Delsarte–Yudin bounds for 42 pure states on ℂP² with the flat-topped repulsion exp(−(r/0.6)⁸)

N = 42 pure states of a system with 3 levels act as classical particles. Unit vectors x and y have the distance r = √(1 − |⟨x,y⟩|²). The energy E sums exp(−(r/0.6)⁸) over all 861 pairs, and E₀ is its minimum. Particles may coincide.

Bounds are rounded outwards (lower ones down, upper ones up). Gaps and the slack on the trial come from the printed bounds.

Write exp(−(r/0.6)⁸) as f(t), with t = |⟨x,y⟩|². The zonal polynomials of ℂP² are P₁ = (3t − 1)/2, P₂ = (10t² − 8t + 1)/3, P₃ = (35t³ − 45t² + 15t − 1)/4, P₄ = (126t⁴ − 224t³ + 126t² − 24t + 1)/5, P₅ = (462t⁵ − 1050t⁴ + 840t³ − 280t² + 35t − 1)/6, … By the addition theorem, each structure factor S_k = 1 + (1/21) Σ_pairs P_k(t) is a sum of squares. For h = Σ c_k P_k,
E = 882 c₀ − 21 h(1) + Σ_pairs (f − h) + 21 Σ_(k≥1) c_k S_k,
so E₀ ≥ 882 c₀ − 21 h(1) if h ≤ f and c₁, c₂, … ≥ 0. Numerically f = 0.115 + 0.576 P₁ + 0.770 P₂ + 0.157 P₃ − 0.577 P₄ − 0.481 P₅ + 0.179 P₆ + … The negative P₄ term rules out h = f.

Linear programs find h, and interval arithmetic proves h ≤ f. The dual optimum (uncertified) gives a particle w partners at each contact point t, and its first negative S_k shows the least degree worth trying next. Up to degree 1 nothing beats h = 0 noticeably.
degree | t (w) with w ≥ 0.01 | f(t) | lower bound | next S_k ≤ −0.002 (k ≤ 20) | seconds
2 | 0 (12.8), 0.462 (28.2) | <10⁻¹², 0.007 | 3.9 | S₃ = −3.8 | 0.04
3 | 0.084 (17.6), 0.476 (22.6), 1 (0.75) | <10⁻¹², 0.011, 1 | 21.08 | S₆ = −0.53 | 0.04
6 | 0 (1.9), 0.098 (15.9), 0.476 (22.4), 1 (0.77) | <10⁻¹², <10⁻¹², 0.011, 1 | 21.39 | – | 0.05

The best of 300 descents puts the particles on 22 sites, to within r = 0.02: 1 site holding 3, 18 sites holding 2 and 3 sites holding 1. Between sites t runs from 0.0001 to 0.534. Its S_k start 0.040, 0.084, 0.20, 4.1, 2.1, 1.2. Its verified energy gives 21.39 ≤ E₀ ≤ 26.14. Relative to the upper bound, the gap is 85% at degree 2, 19% at 3 and 18% at 6.

A short certificate is exactly
h = 0.0475 + 0.275 P₁ + 0.433 P₂ + 0.244 P₃,
with h ≤ f proved on 11 subintervals. It has h(1) = 0.9995 against f(1) = 1, so E₀ ≥ 20.90. Its slack on the trial is 5.24. From unrounded values, the S_k supply 38.3% of that, including S₁ (4.4%), S₂ (14.7%) and S₃ (19.2%). The table shares out the rest, assigning the trial's pairs to the nearest local minimum of f − h.
t | P₁, P₂, P₃ | f | h | pairs | share of slack
0.084 | −0.374, 0.133, −0.009 | <10⁻¹² | −0.0001 | 382 | 34.2%
0.476 | 0.214, −0.181, −0.07 | 0.0112 | 0.0109 | 458 | 27.3%
1 | 1, 1, 1 | 1.0000 | 0.9995 | 21 | 0.2%

The same h gives E₀ ≥ 0.02375N² − 0.49975N for every N.
N | lower | trial's sites × occupancy | upper
40 | 18.01 | 19×2 + 2×1 | 22.47
41 | 19.43 | 19×2 + 3×1 | 24.18
42 | 20.90 | 1×3 + 18×2 + 3×1 | 26.14
43 | 22.42 | 3×3 + 16×2 + 2×1 | 28.87
44 | 23.99 | 4×3 + 15×2 + 2×1 | 31.09

Must particles come close? If all pairs have r ≥ r₀, h ≤ f is only needed there, and degree 20 gives E ≥ 22.14 for r₀ = 0.1, E ≥ 24.55 for r₀ = 0.2 and E ≥ 29.55 for r₀ = 0.3. The last exceeds the upper bound, so every ground state has a pair with r < 0.3.